Weighted cluster bounds for the attractive Hubbard model on a two-dimensional net with 8-rings and two sites per cell at n = 1/4

Spin-½ electrons move on an infinite two-dimensional lattice with sites A and B in each cell. Each cell's bonds, with the far end's cell offset in brackets, are of two types:
  α: A–B
  β: A–A(0,1), B–B(1,1)
Each site has three bonds.

  H = −Σ_bonds t T_ij + Σ_sites U d_i,

with T_ij = Σ_σ (c†_iσ c_jσ + h.c.), n_i = n_i↑ + n_i↓ and d_i = n_i↑ n_i↓. Here t = 1 and U = −3. There are n = 1/4 electrons per site, or 1/2 per cell, and e is the ground-state energy per site. How well do clusters of 2 to 8 sites, and stars, bound e from below?

Bounds are rounded outwards (lower ones down, upper ones up), and levels are rounded down unless marked “about”; a tiny safety margin can shift even round values. Unless stated otherwise, gaps and percentages come from the printed numbers.

Single bonds. Sharing each site's terms equally among its bonds writes H − μ Σ n_i, with μ = −3.9, as a sum of two-site operators h.
  α, 1 per cell: h = −T_12 − (d_1 + d_2) + 1.3(n_1 + n_2). Its covalent and even ionic singlets form [[2.6, −2], [−2, 1.6]]. With N = 0 to 4 electrons the lowest levels are 0, 0.3, 2.1 − 0.5√17 ≥ 0.0384, 1.9 and 3.2.
  β, 2 per cell: the same h as α.
A cell has ⟨Σ n_i⟩ = 0.5, so e ≥ [0 + 2 × (0) − 3.9 × 0.5]/2 = −0.9750.

Stars. Give each site its own terms, with μ = −2.5, and half of each of its bonds. Its neighbours then enter through a single orbital 2, with hopping ½√(Σt²).
  Σt² = 3 × 1², so h = −√0.75 T_12 − 3 d_1 + 2.5 n_1, with lowest levels 0, 1.25 − 0.25√37 ≥ −0.2707, −0.5958, 2.25 − 0.25√13 ≥ 1.3486 and 2 for N = 0 to 4.
So e ≥ [2 × (−0.5958) − 2.5 × 0.5]/2 = −1.2208.

Upper bounds come from trial states. Uncorrelated sites, filled at random so as to minimize just the on-site terms, have energy −0.375. A BCS state (on-site pair amplitudes up to 0.20) gives e ≤ −0.7133. Separate strips holding 8/9 of the bonds, in matrix-product states of bond dimension 50, give e ≤ −0.6887. A gap is the distance from a lower bound to −0.7133, relative to the energy −0.375 + 0.7133 = 0.3383 gained over the uncorrelated sites.

Anderson's clusters. Averaging a ground state over the lattice's symmetries keeps its energy and gives equivalent terms equal means. All sites are equivalent. So if a cluster operator h has the same total coefficient, for each type of term, as one cell of H − μ Σ n_i, then 2e − 0.5μ = ⟨h⟩, which is at least the lowest level λ of h over all sectors of particle number and Sᶻ. Each bound has its own best μ, and a cluster's means refer to a mixture of the lowest states of h with the right density. The table gives the lower bound on e when each total is shared equally, and when the shares are optimized. Sites are named by position, so B10 is site B of cell (1,0).
row | sites | shape | bonds | largest sector | equal weights | optimized | gap | seconds
(a) | A00 B00 A01 | path | 1α 1β | 9 | −1.0236 | −0.9054 | 57% | <0.1
(b) | A00 B00 A01 B01 | path | 2α 1β | 36 | −1.2483 | −0.8818 | 50% | <0.1
(c) | A00 A01 B01 A02 | star | 1α 2β | 36 | −1.0202 | −0.8751 | 48% | 0.1
(d) | A00 B00 A01 B01 B11 | path | 2α 2β | 100 | −0.9642 | −0.8669 | 45% | 0.2
(e) | A00 B00 A01 B01 A02 | tree | 2α 2β | 100 | −1.1129 | −0.8583 | 43% | 0.2
(f) | A00 B00 A01 B01 A11 B11 | path | 3α 2β | 400 | −1.0517 | −0.8597 | 43% | 0.3
(g) | B00 A10 A11 B11 A12 B22 | tree | 1α 4β | 400 | −1.1718 | −0.8461 | 39% | 0.3
(h) | A00 B00 A01 B01 A11 B11 A12 | path | 3α 3β | 1225 | −0.9361 | −0.8544 | 42% | 2
(i) | A00 B00 A10 A11 B11 A12 B22 | tree | 2α 4β | 1225 | −1.0166 | −0.8379 | 37% | 0.9
(j) | A00 B00 A01 B01 A11 B11 A12 B12 | 8-ring | 4α 4β | 4900 | −0.8513 | −0.8513 | 41% | 2
(k) | B01 A10 A11 B11 A12 B12 A13 B23 | tree | 2α 5β | 4900 | −1.0403 | −0.8311 | 35% | 9
With equal weights (b), (e), (f), (g), (i) and (k) each lose to some smaller cluster. Optimized, (g) with 6 sites beats every equal-weight row. At equal size, optimized (k) beats (j) despite having fewer bonds.

Number the sites as listed, from 1. Row (a) has bonds α 12, β 13. Its optimized weights, at μ = −3.62, round to
  h = −T_12 − 2 T_13 − 4.24 d_1 + 0.24 d_2 − 2 d_3 + 4.24 n_1 + 0.59 n_2 + 2.41 n_3.
With 0, 1, 2, … electrons the lowest levels are about 0.000, 0.16, −0.002, 0.87, 1.73, 5.97, 8.48. The proved minimum gives e ≥ [−0.0018 − 3.62 × 0.5]/2 = −0.9059. A separate certificate, not shown, has less rounded coefficients, and its own minimum over all particle numbers gives −0.9054.

Row (e) has bonds α 12 34, β 13 35. Its optimized weights, at μ = −3.43, round to
  h = −0.22 T_12 − 0.78 T_34 − 1.13 T_13 − 0.87 T_35 − 1.36 d_1 + 0.18 d_2 − 3.53 d_3 − 0.61 d_4 − 0.68 d_5 + 1.56 n_1 + 0.06 n_2 + 3.55 n_3 + 0.79 n_4 + 0.9 n_5.
The levels are about 0.000, 0.006, −0.003, 0.07, 0.28, 0.94, 1.25, 2.21, 2.66, 5.97, 7.72. The proved minimum gives e ≥ [−0.0030 − 3.43 × 0.5]/2 = −0.8590. A separate certificate with less rounded coefficients gives −0.8583.

Row (g) has bonds α 34, β 14 23 35 46. Its optimized weights, at μ = −3.38, round to
  h = −T_34 − 2(T_14 + T_23 + T_35 + T_46)/4 − 1.22(d_1 + d_2 + d_5 + d_6)/4 − 4.78(d_3 + d_4)/2 + 1.88(n_1 + n_2 + n_5 + n_6)/4 + 4.88(n_3 + n_4)/2.
The levels are about 0.000, 0.10, −0.003, 0.24, 0.35, 0.73, 0.92, 1.29, 1.49, 2.76, 3.51, 6.08, 7.52. The proved minimum gives e ≥ [−0.0029 − 3.38 × 0.5]/2 ≥ −0.8465. A separate certificate with less rounded coefficients gives −0.8461.

Row (i) has bonds α 12 45, β 25 34 46 57. In its certificate, at μ = −3.35, h is the sum over rows of the coefficient times the average of the operators.
operators | equal share | mean at equal shares (uncertified) | optimized coefficient, rounded
T_ij on α bonds, total −1:
  T_12 | 1/2 | 0.16 | −0.11
  T_45 | 1/2 | 1.14 | −0.89
T_ij on β bonds, total −2:
  T_25 | 1/4 | 0.70 | −0.64
  T_34, T_46 | 1/2 | 0.45 | −0.86
  T_57 | 1/4 | 0.55 | −0.5
d_i, total −6:
  d_1 | 1/7 | 0.002 | 0.09
  d_2 | 1/7 | 0.03 | −0.67
  d_3, d_6 | 2/7 | 0.01 | −0.57
  d_4 | 1/7 | 0.13 | −2.06
  d_5 | 1/7 | 0.17 | −2.42
  d_7 | 1/7 | 0.01 | −0.37
n_i, total 6.7:
  n_1 | 1/7 | 0.03 | 0.02
  n_2 | 1/7 | 0.20 | 0.8
  n_3, n_6 | 2/7 | 0.10 | 0.82
  n_4 | 1/7 | 0.55 | 2.1
  n_5 | 1/7 | 0.66 | 2.46
  n_7 | 1/7 | 0.12 | 0.5
The levels are about 0.000, −0.005, −0.001, 0.020, 0.11, 0.34, 0.46, 0.78, 0.93, 1.42, 1.66, 2.91, 3.62, 6.04, 7.40. The proved minimum gives e ≥ [−0.0046 − 3.35 × 0.5]/2 = −0.8398. A separate certificate with less rounded coefficients gives −0.8379. Equal weights let ⟨T_45⟩ exceed ⟨T_12⟩ by 0.98, and the optimum brings both to about 0.46.

Reweighting (i) gains 0.1787, or 59% of its gap at equal weights. By the unrounded bounds of separate runs, reweighting only n_i gives 84% of that gain, only T_ij gives 55% and only d_i gives 49%. Reweighting all but n_i gives 68%, all but T_ij gives 96% and all but d_i gives 84%.

The gap 0.1246 of (i) splits among the terms of H by the difference of their uncertified means:
term | coefficient per site | mean in the bound | in the best trial state | part of the gap
T_ij on α bonds | −0.5 | 0.465 | 0.360 | 0.053
T_ij on β bonds | −1 | 0.472 | 0.364 | 0.108
d_i | −3 | 0.045 | 0.057 | −0.036

Result: −0.8311 ≤ e ≤ −0.7133, a gap of 35%. The lower bound comes from row (k), by a separate certificate that is not shown.